TM gap above band 8 of a hexagonal photonic crystal of round rods, with plane group p6

Light in the plane of an infinite crystal obeys −∇²E = (2πν)² εE, for the field perpendicular to the plane, where ν is 1 over the vacuum wavelength. The cell is spanned by two unit vectors 120° apart. With centres in fractional coordinates, ε = 4 in discs of radius 0.07 centred at (0.05, 3/4), (1/4, 0.3), (0.3, 0.05), (0.7, 0.95), (3/4, 0.7) and (0.95, 1/4); and ε = 1 elsewhere. Bound max ν₈(k) and min ν₉(k) over the Brillouin zone.

Bounds, including that on |k|, are rounded outwards (lower ones down, upper ones up). So are the percentages that bound gap/midgap, which come from the printed bounds on ν.

Wave vectors are listed in the reciprocal basis, so exp(2πi G·r) is periodic for integers G = (h, j), and |G|² = (4/3)[h² + hj + j²]. The discs fill f = 6×π×0.07²/(√3/2) ≈ 0.1067 of the cell. So ε has mean 1.320 and Fourier coefficients 3 × f F S, where F = 2J₁(x)/x at x = 2π|G| × radius, and S is the mean of exp(−2πi G·r) over the centres. These are the first few, with each entry calculated from unrounded values:

G | G² | x | F | S | coefficient
(1, 0) | 4/3 | 0.51 | 0.968 | 0.214 | 0.066
(1, 1) | 4 | 0.88 | 0.906 | −0.410 | −0.119
(2, 0) | 16/3 | 1.02 | 0.876 | −0.333 | −0.093
(1, 2) | 28/3 | 1.34 | 0.791 | −0.391 | −0.099
(2, 1) | 28/3 | 1.34 | 0.791 | 0.103 | 0.026
(3, 0) | 12 | 1.52 | 0.737 | 0.466 | 0.110
(2, 2) | 16 | 1.76 | 0.660 | −0.103 | −0.022

Write [g] for a function's matrix in the kept plane waves. Ritz's method, with [ε], gives upper bounds. By Cauchy–Schwarz, multiplication by a positive g is at least the operator that is [1/g]⁻¹ on those waves and 0 on the rest. Apply that to g = c − ε, with a constant c > 4. The omitted waves then decouple and see ε = c. So replacing [ε] by c − [1/g]⁻¹ gives lower bounds, so long as each omitted wave has |k + G|² ≥ cν².

Symmetry and time reversal leave 1/6 of the zone, a triangle with corners Γ = (0, 0), K′ = (2/3, −1/3) and K = (1/3, 1/3). There |k| ≤ 0.667, so c = (least omitted |G| − 0.667)²/1.77², rounded down, serves up to ν = 1.77. Where a coarse search puts the edges:

waves | next G² | c | ν₈ at (5/12, 1/6) | ν₉ at K′ | time
13 | 16/3 | 0.861 | ≤ 1.525, no lower bound | ≤ 1.607, no lower bound | 3 ms
43 | 52/3 | 3.9 | ≤ 1.413, no lower bound | ≤ 1.480, no lower bound | 4 ms
121 | 48 | 12.5 | [1.382, 1.394] | [1.452, 1.465] | 23 ms
349 | 388/3 | 36.5 | [1.3899, 1.3921] | [1.4602, 1.4621] | 0.3 s

With 349 waves, the symmetry points and corners have:

k | vacuum ν² | ν₈ | ν₉
Γ | 0, 4/3 (×6), 4 (×6) | [1.387, 1.391] | [1.661, 1.664]
M = (1/2, 0) | 1/3 (×2), 1 (×2), 7/3 (×4), 3 (×2) | [1.385, 1.388] | [1.477, 1.479]
K′ | 4/9 (×3), 16/9 (×3), 28/9 (×6) | [1.383, 1.386] | [1.460, 1.463]

The quadratic form is convex in k. So on a triangle, the top Ritz value in the centre's eight lowest states is greatest at a corner, and bounds ν₈ from above. Five triangles give ν₈ ≤ 1.4453:

corners | its ν there
Γ, (1/3, −1/6), (1/6, 1/6) | 1.4139, 1.3863, 1.3837
(1/6, 1/6), (1/3, −1/6), (1/3, 1/12) | 1.3774, 1.3856, 1.3874
(1/6, 1/6), (1/3, 1/12), K | 1.3802, 1.3867, 1.4430
(1/3, −1/6), (1/2, 0), K | 1.4029, 1.4067, 1.4453
(1/3, −1/6), K′, (1/2, 0) | 1.4021, 1.4242, 1.4099

For ν₉, take the lower-bound form, replace it by its tangent in k at the centre, and add a large penalty, of rank eight, on its own eight lowest states there. The least eigenvalue is then at most ν₉², and concave in k, so it's least at a corner. Five triangles give ν₉ ≥ 1.3894:

corners | its ν there
Γ, (1/3, −1/6), (1/6, 1/6) | 1.6444, 1.5440, 1.5411
(1/6, 1/6), (1/3, −1/6), (1/3, 1/12) | 1.5501, 1.5450, 1.4902
(1/6, 1/6), (1/3, 1/12), K | 1.5433, 1.4910, 1.4194
(1/3, −1/6), (1/2, 0), K | 1.5022, 1.4564, 1.3894
(1/3, −1/6), K′, (1/2, 0) | 1.5349, 1.4217, 1.4337

Now bisect the worst cell repeatedly, each half keeping its parent's bound if that is better.

triangles | max ν₈ ≤ | min ν₉ ≥ | gap/midgap ≥ | time
1 + 1 | 1.5071 | 1.3352 | not proved | 78 ms
5 + 5 | 1.4453 | 1.3894 | not proved | 0.4 s
20 + 20 | 1.4014 | 1.4531 | 3.6% | 1.8 s
80 + 80 | 1.3963 | 1.4602 | 4.4% | 7.5 s
240 + 80 | 1.3960 | 1.4602 | 4.4% | 11 s

So 1.3960 < ν < 1.4602 has no TM mode. Conversely ν₈ ≥ 1.3938 at (11/32, 7/32) and ν₉ ≤ 1.4621 at K′, which encloses both edges and limits the ratio to 4.8%. Before rounding, the cutoff's uncertainty in those two levels makes up nearly all of the enclosures' combined width. Those two Ritz states hold 45% and 32% of their electric energy where ε = 4.

TE modes fill this gap: band 7 runs from below 1.108 at Γ to above 1.573 at K′.

With 151 waves and other sizes:

radius | max ν₈ | min ν₉
0.055 | [1.486, 1.514] | [1.503, 1.511]
0.065 | [1.407, 1.427] | [1.471, 1.485]
0.075 | [1.363, 1.376] | [1.429, 1.442]
0.085 | [1.328, 1.340] | [1.385, 1.399]

Raising ε anywhere lowers every frequency, so 1.427 < ν < 1.429 stays free of TM modes even if each radius errs independently by up to 0.005.